A particle in a convex octagon

The vertices are A(9, 0), B(10, 2), C(10, 3), D(9, 5), E(6, 7), F(1, 8), G(0, 2) and H(0, 1). Bound the lowest eigenvalue λ of the continuum −∇² with hard walls.

Bounds are rounded outwards (lower ones down, upper ones up), and mean energies are rounded up. Gaps and errors come from the printed bounds.

Each side has a linear function d that vanishes on it, and a point's distance from it is d/|∇d|.

side | function | length | value at (5, 4) | length/distance
AB | d₁ = y + 18 − 2x | √5 | 12 | 5/12
BC | d₂ = 10 − x | 1 | 5 | 1/5
CD | d₃ = 23 − 2x − y | √5 | 9 | 5/9
DE | d₄ = 33 − 2x − 3y | √13 | 11 | 13/11
EF | d₅ = 41 − x − 5y | √26 | 16 | 13/8
FG | d₆ = 6x + 2 − y | √37 | 28 | 37/28
GH | d₇ = x | 1 | 5 | 1/5
HA | d₈ = x + 9y − 9 | √82 | 32 | 41/16

The area is S = 59, the perimeter P = 30.31485, and the last column adds up to Q = 8.0630. As 55d₅ + 4d₆ + 31d₈ = 1984, the inradius is R ≤ 1984/(55√26 + 4√37 + 31√82) ≤ 3.389. With j = 2.4048255… the first zero of J₀, the classical inequalities for convex regions give:

name | inequality | bound
Hersch | λ ≥ (π/2R)² | 0.2148
Makai | λ ≥ (πP/4S)² | 0.1628
Faber–Krahn | λ ≥ πj²/S | 0.3079
Pólya–Szegő | λ ≤ j²Q/2S | 0.3952
Pólya | λ ≤ (πP/2S)² | 0.6514

Next, |∇ψ|² = (1/10)(∂xψ + 3∂yψ)² + (1/10)(3∂xψ − ∂yψ)². The longest chords in these directions are (9/4)×(1, 3) (between H and (9/4, 31/4)) and (60/19)×(3, −1) (between B and (10/19, 98/19)). On a chord t×v, the squared derivative along v costs at least π²/t², so λ ≥ π²(8/405 + 361/36000) ≥ 0.2939.

Barta's bound is the infimum of −∇²φ/φ for a positive φ. With φ = d₁^0.2 d₂^0.8 d₃^0.1 d₄^0.2 d₅^0.8 d₆ d₈^0.9 that ratio is

0.8/d₁² + 0.16/d₂² + 0.45/d₃² + 2.08/d₄² + 4.16/d₅² + 7.38/d₈² − 0.64/(d₁d₂) − 0.12/(d₁d₃) − 0.08/(d₁d₄) + 0.96/(d₁d₅) + 5.2/(d₁d₆) − 2.52/(d₁d₈) − 0.32/(d₂d₃) − 0.64/(d₂d₄) − 1.28/(d₂d₅) + 9.6/(d₂d₆) + 1.44/(d₂d₈) − 0.28/(d₃d₄) − 1.12/(d₃d₅) + 2.2/(d₃d₆) + 1.98/(d₃d₈) − 5.44/(d₄d₅) + 3.6/(d₄d₆) + 10.44/(d₄d₈) + 1.6/(d₅d₆) + 66.24/(d₅d₈) + 5.4/(d₆d₈).

Exact Bernstein coefficients on 30 triangles show it to be at least 0.254. At (5.6, 4.1), where d = (10.9, 4.4, 7.7, 9.5, 14.9, 31.5, 5.6, 33.5), it is 0.2551. This bound is below Faber–Krahn's.

Crouzeix–Raviart elements prove λ₂ ≥ 0.700, so Temple's bound is mean − variance/(0.700 − mean). The trial states are d₁d₂d₃d₄d₅d₆d₇d₈ times a polynomial. The mean energy and variance below belong to the polynomial that is best for Temple, and Rayleigh's upper bound has its own.

degree | terms | mean | variance | Temple | Rayleigh | gap/Rayleigh | time
0 | 1 | 0.4849 | 0.174 | no bound | 0.4849 | – | 7 ms
1 | 3 | 0.4203 | 0.09124 | 0.0940 | 0.4158 | 77% | 8 ms
2 | 6 | 0.4053 | 0.0802 | 0.1331 | 0.3850 | 65% | 10 ms
4 | 15 | 0.39164 | 0.06872 | 0.1687 | 0.3647 | 54% | 20 ms
6 | 28 | 0.3838 | 0.0579 | 0.2006 | 0.3577 | 44% | 30 ms
8 | 45 | 0.3799 | 0.0487 | 0.2277 | 0.3551 | 36% | 40 ms

Lehmann–Goerisch with 1366 quintic finite-element functions gives 0.3530230 ≤ λ ≤ 0.3530231. Measured from the latter, Temple's error at degree 8 is about 60 times Rayleigh's. At G, with 170.5°, ψ grows as r^1.06, but these polynomials as r².